Two qubits with XY exchange, and one mode with transverse coupling

With Pauli matrices X, Y, Z and an untruncated oscillator a, in units of a's quantum,
H = 0.25(Z₁ + Z₂) + 0.5(X₁X₂ + Y₁Y₂) + a†a + (X₁ + X₂)(a + a†).
Bound the ground energy E from below, by sums of squares and by constraints on the ground state's moments.

Bounds are rounded outwards (lower ones down, upper ones up). Gaps and percentages come from the printed numbers, unless stated otherwise.

H is real and commutes with Z₁Z₂(−1)^(a†a) and the relabelling (2 → 1, 1 → 2). A Ritz state with up to 20 quanta gives E ≤ −3.53624, which is S ≈ 2.54 below the uncoupled level at −1.000. Dropping the square A†A with A = X₁ + X₂ + a leaves −2 + 0.25(Z₁ + Z₂) − 1.5X₁X₂ + 0.5Y₁Y₂, so E ≥ −4.0616, a gap of 0.21 S.

Any other squares A†A may be dropped too, if what remains acts on the qubits alone. Letting A combine a, a† and qubit operators of the same symmetry gives −3.6508, closing 78% of that gap. Further terms in A, the best pair first, with the runners-up in brackets:
Z₁Z₂a and Z₁Z₂a†: −3.5706, 93% closed (in their place, the pair with Y₁Y₂a would reach about −3.5710 and that with X₁X₂a −3.6433).
X₁X₂a and X₁X₂a†: −3.5667, 94% closed (in their place, the pair with Y₁Y₂a would reach about −3.5667 and that with (Z₁a + Z₂a) −3.5670).

Pruned and rounded, such a certificate is H = R + Σ Qᵢⱼvᵢ†vⱼ, with Q positive semidefinite and given by its lower triangle:
v = (X₁ + X₂, i(Y₁Z₂ + Z₁Y₂), X₁X₂a, X₁X₂a†, Z₁Z₂a, Z₁Z₂a†),
Q = [0.506; 0.07, 0.506; 0.483, 0.017, 0.485; 0.017, 0.017, 0, 0.015; 0.017, 0.483, −0.014, 0, 0.485; 0.017, 0.017, 0, 0.014, 0, 0.015].
Expanding reproduces H's terms with oscillators, here up to adjoints and relabelling:
X₁a: 0.483 + 0.017 + 0.483 + 0.017 = 1
a†a: 0.485 + 0.015 + 0.485 + 0.015 = 1
iY₁Z₂a: −0.017 + 0.017 − 0.017 + 0.017 = 0
Y₁Y₂a†a: 2·0.014 − 2·0.014 = 0
What remains is R = −2.054 + 0.25(Z₁ + Z₂) − 1.524X₁X₂ + 0.248Y₁Y₂ + 0.28Z₁Z₂, whose lowest eigenvalue gives E ≥ −3.616. This short version closes 85% of the first gap.

Allowing every A that is linear in the oscillator is the same as minimizing ⟨H⟩ over moments of degree 2 with all ⟨A†A⟩ ≥ 0, and gives −3.5667. An eigenstate also has ⟨[H, O]⟩ = 0, which that optimum violates. Of the most violated cases, these four gain most, with shares from unrounded bounds:
[H, X₁a] = −1 − X₁X₂ − X₁a + 0.5iY₁a − iZ₁Y₂a has the mean 0.099. Imposed alone, it closes 36% of what is left.
[H, X₁Z₂a] = −Z₂ − iX₁Y₂ − iY₂a − X₁Z₂a + 0.5iY₁Z₂a − 2i(X₁Y₂a² + X₁Y₂a†a) has the mean −0.13. Imposed alone, it closes 33% of what is left.
[H, iY₁a] = −Z₁ − iY₁X₂ + 0.5X₁a − iY₁a − Z₁X₂a − 2(Z₁a² + Z₁a†a) has the mean 0.13. Imposed alone, it closes under 1% of what is left.
[H, X₁X₂a²] = −2(X₁a + X₂a) − 2X₁X₂a² + 0.5i(X₁Y₂a² + Y₁X₂a²) has the mean 0.045. Imposed alone, it closes under 1% of what is left.
A ground state has ⟨O†[H, O]⟩ ≥ 0 as well, since O cannot lower its energy. One case limits the fourth moment:
O = a²: ⟨2(X₁a†²a + X₂a†²a) + 2a†²a²⟩ ≤ 0.

In the table O runs over the products whose commutator fits the degree, and ⟨Oᵢ†[H, Oⱼ]⟩ is a positive matrix.
constraints | moments | lower bound | gap/S | time
degree 2: squares | 19 | −3.5667 | 0.012 | 10 ms
and [H, O] | 19 | −3.5401 | 0.0015 | 20 ms
and O†[H, O] | 19 | −3.5399 | 0.0014 | 30 ms
degree 4: squares alone | 44 | −3.5667 | 0.012 | 30 ms
and O†[H, O] for O = a² | 44 | −3.5413 | 0.0020 | 30 ms
and [H, O] | 44 | −3.5374 | 4.6e-4 | 40 ms
and O†[H, O] | 44 | −3.53636* | 4.7e-5 | 0.1 s
*Proved, but the solver was too inaccurate to tell whether these constraints give more.
Squares of degree 4 alone gain nothing, as their quartic terms cannot cancel. The solver's residuals are bounded with the ground state's ‖aᵏψ‖ ≤ 2ᵏ, which follows from taking those powers for O. Maximizing ⟨H⟩ under the last row's constraints gives E ≤ −3.53569 with no trial state.

With ⟨H⟩ held below the Ritz bound, the sixth row encloses these moments of the equal mixture of ground states:
moment | first row's optimum (uncertified) | proved
⟨Z₁⟩ | −0.080 | [−0.081, −0.077]
⟨X₁X₂⟩ | 0.994 | [0.992, 0.995]
⟨Y₁Y₂⟩ | −0.124 | [−0.074, −0.066]
⟨X₁a⟩ | −1.964 | [−1.98, −1.96]
⟨a²⟩ | 3.929 | [3.92, 3.96]
⟨a†a⟩ | 3.896 | [3.89, 3.96]